Gap at charge neutrality of a Dirac cone in a hexagonal superlattice with plane group p3m1

In the infinite plane, H = σ·p + U + mσz with p = −i∇ and

U = −0.05 C₃
m = 0.3 + 0.05 C₁ + 0.1 C₂
C₁ = cos x + cos y + cos(x − y)
C₂ = sin x − sin y − sin(x − y)
C₃ = cos 2x + cos 2y + cos(2x − 2y)

The coordinates are the phases of the reciprocal basis vectors b₁ and b₂, the second anticlockwise of the first, and energies are in units of ħ|b₁| times the cone's velocity. Reciprocal vectors G = (h, j) have integer entries, and |G|² = h² + hj + j². Number the bands in order as …, −1, 1, …, continuing from the bare cones. Bound Δ = min E₁(k) − max E₋₁(k).

Bounds, including those on ‖W‖ and |k| below, are rounded outwards (lower ones down, upper ones up). Percentages and bounds on Δ come from the printed numbers.

Subdivision bounds the two entries of W = U + mσz: 0.02 ≤ 0.3 + 0.05 C₁ + 0.1 C₂ − 0.05 C₃ ≤ 0.56 and −0.61 ≤ −0.3 − 0.05 C₁ − 0.1 C₂ − 0.05 C₃ ≤ 0.11. So ‖W‖ ≤ 0.61.

H has no lowest level, so a truncated matrix A gives no bound by itself. In the window |E| < 0.65, and for |k| ≤ 0.578, an omitted wave keeps a margin d = |G| − 0.578 − 0.61 − 0.65. If every d is positive, the omitted block of H − E has an inverse between ±1/d, even while W is being switched on. So by the Schur complement, with N states kept, bands −1 and 1 lie between levels N/2 and N/2 + 1 of A − R and the same levels of A + R, where R = Σ W|p⟩⟨p|W/d over the omitted states. A bound counts only if it falls inside the window. Where a coarse search puts the edges:

states | least d | E₋₁ at Γ, in A | certified | E₁ at Γ, in A | certified
14 | (√3 − 0.578) − 1.26 ≈ −0.11 | −0.2896 | no bound | 0.2892 | no bound
38 | (√7 − 0.578) − 1.26 ≈ 0.81 | −0.28957 | [−0.28961, −0.28952] | 0.28855 | [0.28849, 0.28861]

In A, E₁ is too high with 14 states. The lattice's symmetries, with the spin turned to match and time reversed for each reflection, leave 1/6 of the zone, a triangle with corners Γ = (0, 0), K′ = (2/3, −1/3) and K = (1/3, 1/3).

k | bare cones | E₋₁ | E₁
Γ | 0, 0 | [−0.290, −0.289] | [0.288, 0.289]
(1/2, 0) | −0.50, 0.50 | [−0.519, −0.516] | [0.514, 0.517]
K | −0.58, 0.58 | [−0.558, −0.555] | [0.555, 0.559]
K′ | −0.58, 0.58 | [−0.559, −0.555] | [0.550, 0.555]

A is affine in k. On a triangle, the top Ritz value of A + R in the centre's states up to band −1 is convex, and so greatest at a corner. Six triangles give E₋₁ ≤ −0.282:

corners | top Ritz value there
Γ, (1/12, −1/24), (1/12, 1/12) | −0.282, −0.294, −0.310
(1/12, −1/24), (1/6, −1/12), (1/12, 1/12) | −0.294, −0.315, −0.310
(1/12, 1/12), (1/6, −1/12), (1/6, 1/6) | −0.318, −0.298, −0.385
(1/6, −1/12), (1/3, −1/6), (1/6, 1/6) | −0.310, −0.383, −0.364
(1/6, 1/6), (1/3, −1/6), K | −0.393, −0.333, −0.523
(1/3, −1/6), K′, K | −0.375, −0.515, −0.472

For E₁, add to A − R a large multiple of the projector on the centre's states up to band −1. By its rank, the least eigenvalue is still at most the level that bounds E₁. That is concave, and so least at a corner. Six triangles give E₁ ≥ 0.281:

corners | least eigenvalue there
Γ, (1/12, −1/24), (1/12, 1/12) | 0.281, 0.293, 0.309
(1/12, −1/24), (1/6, −1/12), (1/12, 1/12) | 0.293, 0.314, 0.309
(1/12, 1/12), (1/6, −1/12), (1/6, 1/6) | 0.317, 0.297, 0.384
(1/6, −1/12), (1/3, −1/6), (1/6, 1/6) | 0.309, 0.381, 0.362
(1/6, 1/6), (1/3, −1/6), K | 0.392, 0.331, 0.523
(1/3, −1/6), K′, K | 0.373, 0.510, 0.470

Conversely, E₋₁ ≥ −0.28961 at Γ and E₁ ≤ 0.28861 there too, so Δ ≤ 0.57822. The slack is the distance to that, as a share of its size. Now bisect the worst cell repeatedly, each half keeping its parent's bound if that is better.

triangles | max E₋₁ ≤ | min E₁ ≥ | Δ ≥ | slack | time
6 + 6 | −0.282 | 0.281 | 0.563 | 2.6% | 59 ms
24 + 24 | −0.28952 | 0.28849 | 0.57801 | 0.036% | 0.3 s

So 0.57801 ≤ Δ ≤ 0.57822. Discarding the cells whose bounds rule them out puts the maximum within 0.019 of Γ and the minimum within 0.037 of Γ, up to symmetry.